A four-state model of the π population of C6 in pyridine-2-thione, bounded by hand

Pyridine-2-thione, C₅H₅NS, is the planar ring NH–C(S)–CH–CH–CH–CH, numbered 1 to 6 in that order, with S7 on C2. The ring atoms lie on a circle in the yz plane, with z pointing from its centre to N1 and numbers increasing from +z towards +y, and outside bonds are radial. It has N1–C2 = 1.38, C2–C3 = 1.44, C3–C4 = 1.37, C4–C5 = 1.43, C5–C6 = 1.37, C6–N1 = 1.36, C2–S7 = 1.68, N–H = 1.01 and C–H = 1.09 Å. Take the Coulomb Hamiltonian Ĥ of 8 π electrons (50 more are frozen) in 7 orbitals: π₁² π₂² π₃² π₄² of Hartree–Fock (RHF) in cc-pVDZ, and the 3 virtual π combinations closest to the STO-3G space. A is the π population of C6, the number of electrons in its atomic orbital. Atomic orbitals are the valence STO-3G functions, projected on the active orbitals and Löwdin-orthogonalized.

Keep only the RHF determinant Φ and the normalized parts π₂² → π₅² of ĤΦ, π₃ → π₆ of AΦ and π₃² → π₆² of ĤΦ. In that order, rounding defines a finite model. With rows separated by semicolons, the energy above Φ's, in 0.01 Eh, is
H = [0, 6, 0, 6; 6, 74, 0, 0; 0, 0, 44, 1; 6, 0, 1, 80],
and A = 0.9241 + 0.01B, with
B = [0, 0, 34, 0; 0, 29, 0, 0; 34, 0, 4, 34; 0, 0, 34, 9].
Enclose ⟨B⟩ in the lowest eigenvector ψ of H, whose eigenvalue is E₀. Bounds are rounded outwards.

The bounds on s² and 2sΔ, and the second proof's energy U, are rounded up before they are used. Widths and the percentage come from the printed numbers.

Without its first row and column, H has Gershgorin discs that start at 74, 44 − 1 = 43 and 80 − 1 = 79. By interlacing, its second eigenvalue is at least β = 43. The discs of B give −64 ≤ B ≤ 72. A trial vector with mean energy U and variance σ² is within an angle of ψ whose sine s obeys s² ≤ σ²/(σ² + (β − U)²). If B has mean b and variance Δ² in it, splitting ψ along and across it gives b − 2sΔ − s²(b + 64) ≤ ⟨B⟩ ≤ b + 2sΔ + s²(72 − b).

Φ itself has U = b = 0, σ² = 6² + 6² = 72 and Δ² = 34² = 1156. So s² ≤ 72/(72 + 43²) ≈ 0.0375, 2sΔ ≤ 13.2, and ⟨B⟩ lies in [−16, 16].

First-order perturbation theory gives (1, −6/74, 0/44, −6/80), and 20 times that rounds to v = (20, −2, 0, −2). Then v·v = 408, Hv = (−24, −28, −2, −40) and Bv = (0, −58, 612, −18), so U = −344/408 ≈ −0.84314, σ² = 2964/408 − U² ≈ 6.5538, b = 152/408 ≈ 0.373 and Δ² = 378232/408 − b² ≈ 926.9. So s² ≤ 6.5538/(6.5538 + 43.843²) ≈ 0.00340, 2sΔ ≤ 3.56, and ⟨B⟩ lies in [−3.5, 4.2].

Correcting each entry but the first by its residual over H_ii − U gives (20, −2 + 29.7/74.8, 2/44.8, −2 + 41.7/80.8), and 5 times that rounds to v = (100, −8, 0, −7). Then v·v = 10113, Hv = (−90, 8, −7, 40) and Bv = (0, −232, 3162, −63), so U = −9344/10113 ≈ −0.923959, σ² = 9813/10113 − U² ≈ 0.11663, b = 2297/10113 ≈ 0.227 and Δ² = 10056037/10113 − b² ≈ 994.3. So s² ≤ 0.11663/(0.11663 + 43.924²) ≈ 6.05×10⁻⁵, 2sΔ ≤ 0.491, and ⟨B⟩ lies in [−0.27, 0.73].

A second proof needs no gap. If H + λB − L is positive, its mean in ψ gives λ⟨B⟩ ≥ L − E₀ ≥ L − U, with U = −0.9239 from the last v. Each L is just under the lowest eigenvalue of H + λB, found numerically, at the best of 12 round λ of each sign. For λ = 0.01 and L = −0.9244 that matrix is [0.9244, 6, 0.34, 6; 6, 75.2144, 0, 0; 0.34, 0, 44.9644, 1.34; 6, 0, 1.34, 81.0144]. Eliminating from the last row up, exactly but shown rounded, leaves [0.48003, 6, 0.24076; 6, 75.2144, 0; 0.24076, 0, 44.94224], then [0.47874, 6; 6, 75.2144], and finally 0.47874 − 6²/75.2144 ≈ 0.0001. All pivots are positive, so ⟨B⟩ ≥ (−0.9244 + 0.9239)/0.01 = −0.05.

For λ = −0.01 and L = −0.9311 that matrix is [0.9311, 6, −0.34, 6; 6, 74.6411, 0, 0; −0.34, 0, 44.8911, 0.66; 6, 0, 0.66, 80.8411]. Eliminating from the last row up, exactly but shown rounded, leaves [0.48578, 6, −0.38898; 6, 74.6411, 0; −0.38898, 0, 44.88571], then [0.48241, 6; 6, 74.6411], and finally 0.48241 − 6²/74.6411 ≈ 0.0001. All pivots are positive, so ⟨B⟩ ≤ (−0.9311 + 0.9239)/(−0.01) = 0.72.

The second proof's interval is 1.3 times narrower than the first proof's best. Together they put ⟨B⟩ in [−0.05, 0.72], and this model's ⟨A⟩ in [0.9236, 0.9313]. Diagonalization (uncertified) gives E₀ = −0.9255, a second eigenvalue of 44.0 against β = 43, and ⟨B⟩ = 0.335, of whose size the width is 230%. With all ¹A′ states of these orbitals, ⟨A⟩ would be 0.966; the bounds cover neither the truncation nor the rounding.